The anatomy of a DQG certificate for triplet VF, (4e, 6o)

The bond length is set to 1.72 Å. H is the Coulomb Hamiltonian of 4 electrons in the 6 natural orbitals of a ³B₂ CASSCF/cc-pVTZ solution, with 14 inner orbitals (8 a₁, 3 b₁, 3 b₂) kept full. This finite model is defined by its integrals in double precision, and its lower bounds say nothing about the continuum.

Orbitals (C2v labels; main atomic weights):
1 (a₁): on V; V 4s 48%, V 3d 45%
2 (b₁): V 3dπ
3 (a₂): V 3dδ
4 (a₁): on V; V 3d 54%, V 4s 35%, non-valence 10%
5 (b₂): V 3dπ
6 (a₁): V 3d

The determinant Φ with occupations |211000⟩ and unpaired spins up lies at −1042.3087 hartree. E is H's lowest triplet eigenvalue, in millihartree (mEh) from there, and −E will be called the correlation energy. Which spin and symmetry blocks of the D, Q and G conditions carry the lower bound, and which squares hold its slack?

Energy bounds are rounded outwards (lower ones down, upper ones up). The gaps and percentages that follow come from the printed numbers, except the channels' shares in Φ and Ψ, which are rounded to add up to 100%.

⟨H⟩ is linear in the one- and two-electron density matrices (the moments), so its minimum under conditions that every state obeys is a lower bound, here certified in interval arithmetic. The minimizing moments are called the optimum. With annihilators a, occupations n = a†a and their total N, ⟨B†B⟩ ≥ 0 for any linear combination B of monomials aa (D), a†a† (Q) or a†a (G). For aaa (T1) or a†aa (T2), the three-electron terms cancel in ⟨B†B + BB†⟩ ≥ 0. T2′ is ⟨B†B + CC†⟩ ≥ 0, where C is of type a†aa and B adds single annihilators to it. The moments are averaged over the triplet (Φ's and Ψ's below, too), and obey the sum rules ⟨S²⟩ = 2 and ⟨X(N − 4)⟩ = 0 for X = 1 or a†a. So the 4 electrons form 2 singlet and 4 triplet pairs, and the 8 holes 9 and 19. The singlet operators are P(p,q) = (a_p↑a_q↓ + a_q↑a_p↓)/√2, P(p,p) = a_p↑a_p↓ and C(p,q) = (a†_p↑a_q↑ + a†_p↓a_q↓)/√2, and the triplets are represented by R(p,q) = a_p↑a_q↑ and M(p,q) = a†_p↑a_q↓. Each condition thus splits into a singlet and a triplet channel, which are matrices with a row for each operator.

Full CI (28 ³B₂ functions) gives a state Ψ with the leading weights |211000⟩ 0.372, |111100⟩ 0.288, |011200⟩ 0.250, |200011⟩ 0.035, |100111⟩ 0.026, |000211⟩ 0.022 and occupations 1.138, 0.911, 0.911, 0.867, 0.090, 0.084. With such a weight, Φ may lie well above the Hartree–Fock determinant, which would make relative gaps look smaller. Another triplet lies only about 5.5 mEh higher, so an optimum may resemble a mixture of states more than Ψ. Ψ proves E ≤ −102.94 and is numerically exact, so a lower bound's gap to that is its own slack. DQG gives E ≥ −117.45 in 0.09 s, a gap of 14.51 mEh, or 14% of the correlation energy.

The multipliers found write H − L = Σ w B†B, with L the bound and w ≥ 0 in mEh, up to the sum rules and the spin average. So in Φ the squares add up to −L = 117.45 mEh. These are the largest, with the leading terms of each normalized B (all such details are uncertified).
block | terms of B that annihilate Φ | its other terms | w | ⟨B†B⟩ in Φ | product
G singlet A₁ | 0.56 C(1,4) + 0.28 C(5,5) − 0.25 C(4,4) + … | 0.46 C(4,1) + 0.29 C(2,2) − 0.29 C(1,1) + 0.27 C(3,3) + … | 153 | 0.21 | 32.1
D singlet A₁ | 0.53 P(4,4) − 0.38 P(1,4) + 0.29 P(5,5) + … | 0.47 P(1,1) | 124 | 0.22 | 27.3
Q singlet A₁ | 0.69 P†(1,4) − 0.58 P†(1,1) + … | −0.44 P†(4,4) + … | 81.9 | 0.19 | 15.6
G singlet B₁ | 0.58 C(3,5) + 0.40 C(2,4) + 0.36 C(1,2) + … | 0.41 C(4,2) + 0.33 C(5,3) + 0.30 C(2,1) + 0.07 C(6,2) | 62.1 | 0.18 | 11.2
That is 73% of the sum.

In Ψ they add up to the gap, and the bound would be exact if every B annihilated Ψ. These are the largest there.
block | terms of B that annihilate Φ | its other terms | w | ⟨B†B⟩ in Ψ | product
G singlet A₁ | −0.41 C(6,6) − 0.32 C(5,5) − 0.30 C(4,6) + … | 0.45 C(3,3) − 0.40 C(2,2) + 0.20 C(4,1) − 0.15 C(6,1) + 0.12 C(1,1) | 44.8 | 0.095 | 4.26
G singlet B₁ | 0.58 C(3,5) + 0.40 C(2,4) + 0.36 C(1,2) + … | 0.41 C(4,2) + 0.33 C(5,3) + 0.30 C(2,1) + 0.07 C(6,2) | 62.1 | 0.066 | 4.10
G triplet A₁ | 0.63 M(1,6) − 0.52 M(4,6) − 0.42 M(4,4) + … | −0.23 M(3,3) − 0.12 M(4,1) − 0.06 M(2,2) + 0.04 M(6,1) | 35.0 | 0.048 | 1.68
G singlet A₂ | 0.76 C(3,6) − 0.36 C(2,5) + 0.18 C(3,4) + … | −0.35 C(5,2) + 0.26 C(3,1) + 0.21 C(6,3) + … | 73.6 | 0.020 | 1.47
That is 79% of the sum.

Each channel's share of those two sums, over all its squares before rounding, and the bound without it:
channel | rows | in Φ | in Ψ | E ≥ without it | factor on the gap
D singlet | 21 | 32% | 2% | −166.6 | ×4.39
D triplet | 15 | < 1% | 1% | −117.53 | ×1.01
Q singlet | 21 | 13% | 1% | −117.52 | ×1.00
Q triplet | 15 | < 1% | < 1% | −117.45 | ×1.00
G singlet | 36 | 53% | 85% | −151.5 | ×3.35
G triplet | 36 | 2% | 11% | −119.46 | ×1.14

Without the D singlet, the optimum violates D, for example on orbital 5 [V 3dπ]. For B = a₅↓a₅↑, B†B = n₅↑n₅↓ has the rounded mean 0.000 in Ψ, but −0.118 in that optimum.

Without the G singlet, the optimum violates G, for example on orbitals 3 [V 3dδ] and 5 [V 3dπ]. For B = a†₃↑a₅↑, B†B = (1−n₃↑)n₅↑ = n₅↑ − n₃↑n₅↑ has the mean 0.045 in Ψ, but −0.089 in that optimum.

Without the G triplet, the optimum violates G, for example on orbitals 3 [V 3dδ], 4 [on V] and 6 [V 3d]. Take B₁ = a†₃↑a₃↓, B₂ = a†₄↑a₆↓ and B₃ = a†₄↑a₄↓.
rounded mean of | Ψ | optimum
B₁†B₁ = (1−n₃↑)n₃↓ = n₃↓ − n₃↑n₃↓ | 0.455 | 0.363
B₂†B₂ = (1−n₄↑)n₆↓ = n₆↓ − n₄↑n₆↓ | 0.022 | 0.125
B₃†B₃ = (1−n₄↑)n₄↓ = n₄↓ − n₄↑n₄↓ | 0.159 | 0.074
B₁†B₂ = a†₃↓a₃↑a†₄↑a₆↓ = a†₃↓a†₄↑a₆↓a₃↑ | −0.005 | −0.064
B₁†B₃ = a†₃↓a₃↑a†₄↑a₄↓ = a†₃↓a†₄↑a₄↓a₃↑ | −0.047 | −0.123
B₂†B₃ = (1 − n₄↑)a†₆↓a₄↓ | −0.003 | −0.080
For B = B₁ + B₂ + 2B₃, the last column gives ⟨B†B⟩ = 0.363 + 0.125 + 4×0.074 − 2×0.064 − 4×0.123 − 4×0.080 = −0.156, against 0.903 in Ψ.

Dropping a single symmetry block of G gives these lower bounds, and factors on the gap.
symmetry | rows | singlet | triplet
A₁ | 12 | −137.4 (×2.37) | −119.46 (×1.14)
A₂ | 8 | −124.1 (×1.46) | −117.45 (×1.00)
B₁ | 8 | −128.9 (×1.79) | −117.45 (×1.00)
B₂ | 8 | −127.8 (×1.71) | −117.45 (×1.00)

Adding three-index channels to DQG, one at a time:
added | rows | E ≥ | gap closed | seconds
T1 doublet | 70 | −116.99 | 3.2% | 0.1
T1 quartet | 20 | −117.45 | 0% | 0.09
T2′ doublet | 222 | −105.56 | 82% | 0.2
T2′ quartet | 90 | −117.08 | 2.5% | 0.1
all four | 402 | −105.48 | 82% | 0.3